Bounds on ground-state correlations in the Hubbard model on the trimerized chain at n = 1/2

Spin-½ electrons move on an infinite one-dimensional lattice with sites A, B and C in each cell. Each cell's bonds, with the far end's cell offset in brackets, are of two types:
  α (in trimers): A–B, B–C, with t = 1
  β (between trimers): C–A(1), with t = 0.5
Each site has two bonds.

  H = −Σ_bonds t T_ij + Σ_sites U d_i,

with T_ij = Σ_σ (c†_iσ c_jσ + h.c.), n_i = n_i↑ + n_i↓ and d_i = n_i↑ n_i↓. Here U = 6. There are n = 1/2 electrons per site, or 3/2 per cell, and e is the ground-state energy per site. What can be proved about ⟨d(C0)⟩ and ⟨n(B0)⟩ and about other local means, in any ground state averaged over the translations and point symmetries of H? Sites are named by position, so B1 is site B of cell 1.

Bounds and proved ranges are rounded outwards (lower ends down, upper ends up). Percentages and ratios come from the printed numbers.

Averaging also over spin rotations changes none of the means bounded here. The state's expectation values (moments) have the given density, and obey four more kinds of constraint. Minimizing and maximizing a mean over all symmetric moments that do so is a semidefinite program, whose dual certifies the range.

Positivity: ⟨O†O⟩ ≥ 0 for every O on one bond, and for all linear combinations of the following. Operators are taken from windows: those of radius 0 to 4, counted in bonds, around the sites C0 A1 hold 2, 4, 6, 8 and 10 sites. The largest supplies c_i; b_i. That of radius 1 supplies S_i; {n_i, n_i²}; c_i c_i; c†_i c_j; c_i c_j; ñ_i c_j; S_i c_j; c†_i c_j c_j; S_i S_j; c†_i c_j c_k; S_i c_l; ñ_i c_l; S_i b_j. Here a pair i, j is a bond; a triple i, j, k is any three connected sites; l is two bonds from i; ñ_i = n_i − 1; b_iσ = (2n_i,−σ − 1)c_iσ; S is the spin. Adjoints and all spin components are included. Positivity is also imposed for all O on the sites A0 B0 C0 and B0 C0 A1. These involve 566 moments and give e ≥ −0.6415.

Energy: a ground state lies below every trial state. Uncorrelated sites, filled at random so as to minimize just the on-site terms, have energy 0. A Hartree–Fock state (local spins up to 0.25, a net spin of 0.25 per site) gives e ≤ −0.5408. Matrix-product states of bond dimension 16, 40 and 100 give e ≤ −0.6106, −0.6118 and −0.6121. So the moments' energy is held below −0.6121.

Stationarity: ⟨[H, O]⟩ = 0 for every number-conserving O. A search among O of low degree gave 35 independent equations with no new moments, raising the bound to −0.6398. Of four simple examples, the three most violated without stationarity follow. We write P_ij = c†_i↑ c†_i↓ c_j↓ c_j↑ + h.c., X_ij = Σ_σ (c†_iσ c_jσ + h.c.) n_i,−σ, Y_ij = Σ_σ (c†_iσ c_jσ + h.c.)(n_i,−σ − n_j,−σ)², S_ij = ½ c†_i σ c_j + h.c. (σ being the Pauli matrices) and R_kij = c†_k↑ c†_k↓ (c_i↓ c_j↑ + c_j↓ c_i↑) + h.c.
O = Σ_σ c†_iσ c_jσ − h.c., with i = B1, j = A1, gives after merging equivalent terms
  −2⟨n(A1)⟩ + 2⟨n(B1)⟩ − 6⟨X(A1,B1)⟩ + 6⟨X(B1,A1)⟩ − ⟨T(A1,C1)⟩ + 0.5⟨T(C0,B1)⟩ = 0.
From the best trial state's unrounded means these terms are about −0.945, 1.109, −0.489, 0.742, −0.610 and 0.193, which cancel to three decimals. Without stationarity, the moments found at the lowest and highest ⟨d(C0)⟩ make it 0.54 and −0.58.
O = Σ_σ n_i,−σ c†_iσ c_jσ − h.c., with i = A1, j = B1, gives after merging equivalent terms
  4⟨d(A1)⟩ − ⟨n(A1) n(B1)⟩ + 4⟨S(A1)·S(B1)⟩ + 2⟨P(A1,B1)⟩ + 3⟨X(A1,B1)⟩ − 3⟨X(B1,A1)⟩ + 3⟨Y(A1,B1)⟩ + ⟨X(A1,C1)⟩ − 0.25⟨n(A1) T(C0,B1)⟩ + ⟨S(A1)·S(C0,B1)⟩ + 0.5⟨R(A1,C0,B1)⟩ = 0.
From the best trial state's unrounded means these terms are about 0.03, −0.15, −0.38, 0.04, 0.24, −0.37, 0.61, 0.08, −0.02, −0.12 and 0.04, which cancel to two decimals. Without stationarity, the moments found at the lowest and highest ⟨d(C0)⟩ make it −0.52 and 0.57.
O = Σ_σ n_i,−σ c†_iσ c_jσ − h.c., with i = A1, j = C0, gives after merging equivalent terms
  2⟨d(C0)⟩ + ⟨X(A1,B0)⟩ − 0.5⟨n(C0) n(A1)⟩ + 2⟨S(C0)·S(A1)⟩ + ⟨P(C0,A1)⟩ + 3⟨Y(C0,A1)⟩ − 0.5⟨n(A1) T(C0,B1)⟩ + 2⟨S(A1)·S(C0,B1)⟩ + ⟨R(A1,C0,B1)⟩ = 0.
From the best trial state's unrounded means these terms are about 0.01348, 0.04613, −0.08518, −0.10692, 0.00628, 0.33111, −0.03977, −0.23586 and 0.07058, with sum −0.00015. Without stationarity, the moments found at the lowest and highest ⟨d(C0)⟩ make it −0.38 and 0.47.

Stability: the state is a ground state of H − μN for some chemical potential μ, so ⟨O†[H − μN, O]⟩ ≥ 0. This is imposed for linear combinations of one-site operators from the window of radius 1. Since μ is unknown, they have to conserve N. For Hermitian O it is the sum rule ⟨[O, [H, O]]⟩ ≥ 0:
  O = d(C0) gives ⟨X(C0,B0)⟩ + 0.5⟨X(C0,A1)⟩ ≥ 0;
  O = n(C0) gives ⟨T(B0,C0)⟩ + 0.5⟨T(C0,A1)⟩ ≥ 0.

The table has the proved ranges as constraints are added, and then as some are weakened again.
constraints | ⟨d(C0)⟩ | ⟨n(B0)⟩ | seconds
single bonds and energy | 0.0000 to 0.0487 | 0.198 to 0.892 | <0.1
positivity and energy | 0.0000 to 0.0222 | 0.373 to 0.723 | 2
+ stationarity | 0.0030 to 0.0125 | 0.503 to 0.591 | 2
+ stability | 0.0030 to 0.0125 | 0.503 to 0.591 | 2
all four, with the mean-field ceiling −0.5408 | 0.0000 to 0.0258 | 0.420 to 0.645 | 2
no energy ceiling | 0.0000 to 0.2610 | 0.068 to 0.889 | 2
no energy ceiling and no stability | 0.0000 to 0.3569 | 0.019 to 1.096 | 2
For ⟨d(C0)⟩, stationarity narrows the range by 57%. With no ceiling it is 27 times as wide, and there stability cuts 27% of the range. For ⟨n(B0)⟩, stationarity narrows the range by 75%. With no ceiling it is 9.3 times as wide, and there stability cuts 24% of the range.

With all constraints, the proved ranges are these, beside uncertified values.
mean | bonds apart | proved range | best trial state | mean field
⟨n(B0)⟩ | 0 | 0.503 to 0.591 | 0.555 | 0.500
⟨n(C0)⟩ | 0 | 0.454 to 0.499 | 0.473 | 0.500
⟨d(C0)⟩ | 0 | 0.0030 to 0.0125 | 0.0067 | 0.0000
⟨d(B0)⟩ | 0 | 0.005 to 0.024 | 0.015 | 0.000
⟨T(C0,A1)⟩ | 1 | 0.453 to 0.784 | 0.585 | 0.505
⟨T(B0,C0)⟩ | 1 | 0.775 to 0.901 | 0.858 | 0.685
⟨T(B0,A1)⟩ | 2 | 0.180 to 0.567 | 0.386 | 0.000
⟨S(B0)·S(C0)⟩ | 1 | −0.119 to −0.018 | −0.094 | 0.033
⟨S(C0)·S(A1)⟩ | 1 | −0.135 to 0.025 | −0.053 | 0.047
⟨S(B0)·S(A1)⟩ | 2 | −0.161 to 0.032 | −0.056 | 0.063
⟨n(B0) n(C0)⟩ | 1 | 0.121 to 0.179 | 0.152 | 0.133
⟨n(C0) n(A1)⟩ | 1 | 0.108 to 0.238 | 0.170 | 0.186
⟨n(B0) n(A1)⟩ | 2 | 0.195 to 0.305 | 0.251 | 0.250
⟨P(B0,C0)⟩ | 1 | 0.007 to 0.026 | 0.018 | 0.000
⟨P(C0,A1)⟩ | 1 | −0.006 to 0.020 | 0.006 | 0.000

The sign of the spin correlation is antiferromagnetic for ⟨S(B0)·S(C0)⟩, and left open for ⟨S(C0)·S(A1)⟩ and ⟨S(B0)·S(A1)⟩. The ranges prove, for instance, ⟨n(B0)⟩ > ⟨n(C0)⟩. They exclude the mean-field value of 10 of these means. The energy itself is known to 4.5% of the 0.6121 gained over the uncorrelated sites: −0.6398 ≤ e ≤ −0.6121.